Frustrated O(3) quantum rotors on the face-centred cubic lattice

Each site of the infinite face-centred cubic lattice has a unit vector n with 3 components, whose squared angular momentum L² has levels l(l + 1). A site has 12 neighbours.
H = ½ Σ L_i² + 2 Σ_⟨ij⟩ n_i·n_j.
Bound the ground-state energy per site, e.

Bounds are rounded outwards (lower ones down, upper ones up). Gaps come from the printed bounds.

Write the coupling as −12n·γn, where the matrix γ has −1/12 on bonds. Since (Σ n)² ≥ 0 on each tetrahedron, −1 ≤ γ ≤ 1/3, and dropping L² gives e ≥ −4. Next give each bond the share |γ_ij| of its ends' kinetic energy. Its ground state is rotation invariant, and there it is |γ_ij| times the pendulum L² − 24 cos θ, with cos θ = −n_i·n_j, which is tridiagonal on the zonal harmonics C_l, since cos θ C_l = ((l + 1)C_(l+1) + l C_(l−1))/(2l + 1). Its off-diagonal entries are negative, so putting any positive numbers in place of the C_l bounds it by the least ratio of a row's value to its C_l. Successive ratios C_l/C_(l−1) = 0.732, 0.542, 0.408, 0.32, 0.317, 1, 1, … give at least −17.61. The shares add up to ½ per site, so e ≥ −8.805.

Completing a square gives L_i² ≥ div F_i − F_i² for any tangent field F_i. For a matrix B = b(γ), let F_i be the part of (Bn)_i tangent to the sphere, and s = n_i·(Bn)_i. Then L_i² ≥ 2(B_ii − s) + s² − (Bn)_i², and s² − 2s ≥ −1. What is left of H is a quadratic form in unit vectors, which its extreme eigenvalue bounds, so
e ≥ tr b − 1/2 − ½ max(b² + 24γ),
with the trace taken per site and the maximum over −1 ≤ γ ≤ 1/3. Closed walks give tr γ² = 12/12² = 1/12, tr γ³ = −48/12³ = −1/36, tr γ⁴ = 540/12⁴, tr γ⁵ = −4320/12⁵ and tr γ⁶ = 42240/12⁶, while tr γ = 0.
b = 2.02 − 3.69γ has tr b = 2.02 and b² + 24γ = 4.0804 + 9.0924γ + 13.6161γ² ≤ 8.625, so e ≥ −2.793.
b = 2.72 − 5.26γ − 4.15γ² has tr b ≈ 2.37417 and b² + 24γ = 7.3984 − 4.6144γ + 5.0916γ² + 43.658γ³ + 17.2225γ⁴ ≤ 8.256, so e ≥ −2.254.
b = 2.82 − 4.83γ − 5.96γ² − 3.98γ³ has tr b ≈ 2.43389 and b² + 24γ = 7.9524 − 3.2412γ − 10.2855γ² + 35.1264γ³ + 73.9684γ⁴ + 47.4416γ⁵ + 15.8404γ⁶ ≤ 8.161, so e ≥ −2.147.
The spherical model's b = √(8 − 24γ) has tr b ≥ 2.5350 by Gauss quadrature, so e ≥ −1.965.

From above, independent rotors with |ψ|² = exp(κ cos θ), about axes that sum to zero on each tetrahedron, have ⟨cos θ⟩ = m(κ) = coth κ − 1/κ and energy ¼κm − 4m². At κ = 5.1, m = 0.8040 and e ≤ −1.560.

The table collects the lower bounds, by the degree of b. Gaps to −1.560 are relative to the best trial state's |e|, 1.560.
method | e ≥ | gap | seconds
single bonds | −8.805 | 464% | –
degree 1 | −2.793 | 79% | 0.006
degree 2 | −2.254 | 44% | 0.008
degree 3 | −2.147 | 38% | 0.01
degree 5 | −2.036 | 31% | 0.03
degree 8 | −1.989 | 28% | 0.2
square root | −1.965 | 26% | 0.1
So −1.965 ≤ e ≤ −1.560. Second-order perturbation theory gives −(6 × 4)/6 ≈ −4.000, below the proved floor.

With N components, the coupling scaled as N(N − 1), and the better lower bound's gap relative to the size of the upper bound:
N | factor | e ≥ (bonds) | e ≥ (square root) | e ≤ | state | gap
2 | 1/3 | −3.036 | −0.727 | −0.576 | product | 26%
5 | 10/3 | −28.62 | −6.08 | −4.80 | product | 27%
9 | 12 | −101.52 | −20.88 | −16.41 | product | 27%
16 | 40 | −335.58 | −67.88 | −53.25 | product | 27%
32 | 496/3 | −1380.00 | −276.22 | −216.31 | product | 28%